How many s, p, d and f electrons does Os³³⁺ have?

Os³³⁺ (technetium-like osmium) has 43 electrons and a fixed nucleus, with H = Σᵢ(−½∇ᵢ² − 76/rᵢ) + W (continuum, nonrelativistic, atomic units), where W sums 1/rᵢⱼ over 903 pairs. Let n count the electrons with orbital angular momentum l. Bound ⟨n⟩ in an exact ground state, of energy E.

Bounds are rounded outwards (lower ones down, upper ones up). The gap and percentages come from the printed numbers.

The Hartree–Fock determinant [Kr] 4d⁷ ⁴F gives E ≤ −15704. So for any number t, a lower bound L on H + tn gives, in the ground state, t⟨n⟩ ≥ L − E ≥ L + 15704. Smearing the 43 electrons to Gaussians of width s lowers their repulsion, and their difference from a screening charge (charges q shaped like exp(−r²/a²)) has a positive Coulomb energy. Dropping that square gives Onsager's inequality W ≥ Σᵢu(rᵢ) − D, with u(r) = maxₛ[Σq erf(r/√(a² + s²))/r − 1/(√(2π)s)] and D = ΣΣqq′/√(π(a² + a′²)). That leaves independent electrons, whose lowest levels we add up. At t = 0, (q, a) = (1.6, 0.019), (5.8, 0.054), (16.4, 0.14), (19.1, 0.36) gives D ≤ 3934.86 (the unrounded sum of self-energies near 53.8, 249, 766, 404 and cross terms near 183, 210, 95.7, 715, 343, 915). At a few radii, with one term for each Gaussian and the smeared electron's self-energy last, adding the terms as rounded:

r | best s | u(r) | screened charge 76 − ru
0.01 | 0.013 | 74 + 117 + 131 + 60 − 31 = 351 | 72.5
0.02 | 0.016 | 60 + 111 + 130 + 60 − 25 = 336 | 69.3
0.05 | 0.025 | 31.2 + 88.8 + 125.0 + 59.3 − 16.0 = 288.3 | 61.6
0.1 | 0.039 | 16.0 + 56.0 + 109.8 + 58.0 − 10.2 = 229.6 | 53.0
0.2 | 0.067 | 8.0 + 29.0 + 76.4 + 53.5 − 6.0 = 160.9 | 43.8
0.5 | 0.17 | 3.20 + 11.60 + 32.76 + 35.31 − 2.35 = 80.52 | 35.7
1 | 0.41 | 1.60 + 5.80 + 16.38 + 18.92 − 0.97 = 41.73 | 34.3

Lower bounds on the filled levels of −½∇² − 76/r + u are 1s² −2552.34, 2s² −468.43, 2p⁶ −453.21, 3s² −146.89, 3p⁶ −139.63, 3d¹⁰ −125.80, 4s² −63.57, 4p⁶ −60.34, 4d⁷ −54.41, so E ≥ −12020.41 − 3934.86 ≥ −15956. That gap, 252 or 1.6% of the upper bound's size, gets divided by t, so t can't be small, while a large t distorts the atom.

The term tn shifts every level of one l by t, so t > 0 bounds the count from below and t < 0 from above. Each time the screening is refitted and the levels are refilled. An l that the determinant leaves empty is only lowered. The table has the best t of a round series, and, if that gives information, a smaller and a larger one.

l | t | L | count
s | 150 | −15144 | ≥ 3.7
s | 300 | −14544 | ≥ 3.8
s | 700 | −13487 | ≥ 3.1
s | −20 | −16117 | ≤ 20.7
s | −50 | −16466 | ≤ 15.3
s | −100 | −17439 | ≤ 17.4
p | 50 | −15298 | ≥ 8.1
p | 100 | −14730 | ≥ 9.7
p | 200 | −14130 | ≥ 7.8
p | −20 | −16316 | ≤ 30.6
p | −50 | −17047 | ≤ 26.9
p | −100 | −18397 | ≤ 27.0
d | 30 | −15603 | ≥ 3.3
d | 70 | −15203 | ≥ 7.1
d | 150 | −15010 | ≥ 4.6
d | −50 | −17031 | ≤ 26.6
d | −100 | −18281 | ≤ 25.8
d | −200 | −21379 | ≤ 28.4
f | −50 | −16518 | ≤ 16.3
f | −100 | −17275 | ≤ 15.8
f | −200 | −20119 | ≤ 22.1

With the s levels raised by 300, (q, a) = (1.7, 0.019), (5.6, 0.055), (14.2, 0.13), (21.3, 0.35) gives D ≤ 3862.24 and, per electron, the lower bounds 1s² −2254.30, 2p⁶ −455.82, 2s² −171.03, 3p⁶ −141.65, 3d¹⁰ −128.06, 4p⁶ −61.01, 4d¹⁰ −55.13, 4f −47.81, so H + tn ≥ −10681.25 − 3862.24 ≥ −14544. Compared with t = 0, the filling has 3 more in 4d and 1 more in 4f, with 2 fewer in 3s and 2 fewer in 4s. Hence the s count is ≥ (−14544 + 15704)/300 ≥ 3.8.

With the p levels raised by 100, (q, a) = (1.8, 0.02), (7, 0.063), (10.5, 0.14), (23.5, 0.34) gives D ≤ 3677.36 and, per electron, the lower bounds 1s² −2568.72, 2s² −479.82, 2p⁶ −365.50, 3s² −152.32, 3d¹⁰ −132.73, 4s² −65.09, 4d¹⁰ −56.15, 4f⁹ −48.73, so H + tn ≥ −11052.27 − 3677.36 ≥ −14730. Compared with t = 0, the filling has 3 more in 4d and 9 more in 4f, with 6 fewer in 3p and 6 fewer in 4p. Hence the p count is ≥ (−14730 + 15704)/100 ≥ 9.7.

With the d levels raised by 70, (q, a) = (1.6, 0.019), (6, 0.054), (17.2, 0.15), (18, 0.35) gives D ≤ 3955.14 and, per electron, the lower bounds 1s² −2552.87, 2s² −468.55, 2p⁶ −453.49, 3s² −145.89, 3p⁶ −138.66, 4s² −63.15, 4p⁶ −59.92, 3d¹⁰ −54.99, 4f⁷ −46.28, so H + tn ≥ −11247.20 − 3955.14 ≥ −15203. Compared with t = 0, the filling has 7 more in 4f, with 7 fewer in 4d. Hence the d count is ≥ (−15203 + 15704)/70 ≥ 7.1.

Taking the best rows, and that each count lies between 0 and 43:

l | determinant | certified
s | 2 + 2 + 2 + 2 | 3.8 to 15.3
p | 6 + 6 + 6 | 9.7 to 26.9
d | 10 + 7 | 7.1 to 25.8
f | 0 | 0.0 to 15.8

The lower bounds account for 20.6 of the 43 electrons, or 48%. The table shows a positive mean count for s, p and d, and leaves that open for f.